The best order of 8 unequal parallel dipoles on a ring

8 classical particles move on a circle of radius 1: 4 of kind A (moment q = 1) and 4 of kind B (moment q = 4). A pair at chord distance r adds qq′/r³. Find the order in the ground state, and enclose its energy E₀.

Bounds, including the cost of other orders, are rounded outwards (lower ones down, upper ones up), and the closest rival's energy down and its slack up. Percentages come from the printed bounds.

Clusters first. Each pair is best off diametrically opposite, which gives AA 6 × 0.125, AB 16 × 0.5, BB 6 × 2. So E₀ ≥ 20.75. The sum of a triple's three such pair energies has the minimum (certified as below) AAA 0.577 (×4), AAB 1.616 (×24), ABB 4.212 (×24), BBB 9.238 (×4). Each pair lies in 6 triples, and dividing the total by 6 gives E₀ ≥ 29.85. The 70 clusters of 4, divided by 15, give 40.72. The 56 clusters of 5, divided by 20, give 53.87.

In a fixed cyclic order a pair's angle θ stays between 0 and 2π, and with r = 2 sin(θ/2) its energy has a second derivative of at least (3/32)qq′. Under shifts δ with Σqδ = 0, the pairs' Taylor terms ½ × (3/32)qq′(δ − δ′)² add up to (15/16)Σqδ², as Σq = 20. So trial angles with net torques G (per radian) bound their whole order by E ≥ E_trial − Σ (4/15)G²/q. Take ABABABAB at 0, 45, 90, 135, 180, 225, 270, 315 degrees. For each later particle, a row gives the distance, the pair energy and the torque on that particle, each calculated from the angles.
A₁ | 0.76537, 8.92177, 32.30859 | 1.41421, 0.35355, 0.53033 | 1.84776, 0.63405, 0.39395 | 2, 0.125, 0 | 1.84776, 0.63405, −0.39395 | 1.41421, 0.35355, −0.53033 | 0.76537, 8.92177, −32.30859
B₂ | 0.76537, 8.92177, 32.30859 | 1.41421, 5.65685, 8.48528 | 1.84776, 0.63405, 0.39395 | 2, 2, 0 | 1.84776, 0.63405, −0.39395 | 1.41421, 5.65685, −8.48528
A₃ | 0.76537, 8.92177, 32.30859 | 1.41421, 0.35355, 0.53033 | 1.84776, 0.63405, 0.39395 | 2, 0.125, 0 | 1.84776, 0.63405, −0.39395
B₄ | 0.76537, 8.92177, 32.30859 | 1.41421, 5.65685, 8.48528 | 1.84776, 0.63405, 0.39395 | 2, 2, 0
A₅ | 0.76537, 8.92177, 32.30859 | 1.41421, 0.35355, 0.53033 | 1.84776, 0.63405, 0.39395
B₆ | 0.76537, 8.92177, 32.30859 | 1.41421, 5.65685, 8.48528
A₇ | 0.76537, 8.92177, 32.30859
The torques on each particle cancel, so there is no slack.
The rows' pair energies sum to 19.94374 + 23.50357 + 10.66842 + 17.21267 + 9.90937 + 14.57862 + 8.92177. The minimum for ABABABAB is therefore in [104.7381, 104.7382].

trial for ABABABAB | lower | upper | gap/E₀
equal spacing | 104.7381 | 104.7382 | only rounding
Measured from the final upper bound, the cluster bounds leave 80%, 72%, 61% and 49%.

The closest rival, AABABABB, taken at 0, 31.9, 75.9, 120.6, 165.4, 210.3, 255.2, 315.9, has the torques 0.20267, −0.19231, −0.15463, 0.18318, 0.04244, −0.24055, 0.32252, −0.16331, so it can't go below its energy less its slack, 106.315 − 0.056 = 106.259. Certifying all 8 orders (up to rotation and reflection) at their equilibria, in interval arithmetic, took 0.02 s.
rank | order | spacings, each to the nearest degree | E, at least
1 | ABABABAB | 45, 45, 45, 45, 45, 45, 45, 45 | 104.7381
2 | AABABABB | 32, 44, 45, 45, 45, 45, 61, 44 | 106.31
3 | AABABBAB | 32, 44, 45, 45, 61, 45, 45, 44 | 106.35
4 | AABBAABB | 32, 44, 60, 44, 32, 44, 60, 44 | 107.83
5 | AABAABBB | 32, 44, 44, 32, 44, 61, 61, 44 | 108.01
6 | AAABBABB | 31, 31, 44, 60, 45, 45, 60, 44 | 108.31
7 | AAABABBB | 31, 31, 44, 45, 45, 61, 61, 44 | 108.45
8 | AAAABBBB | 31, 31, 31, 43, 60, 61, 60, 43 | 110.73
The first equilibrium's energy is at most 104.7382. So 104.7381 ≤ E₀ ≤ 104.7382, and the ground state is ABABABAB. Any inequivalent order costs at least 1.5 more, about 1.4% of E₀.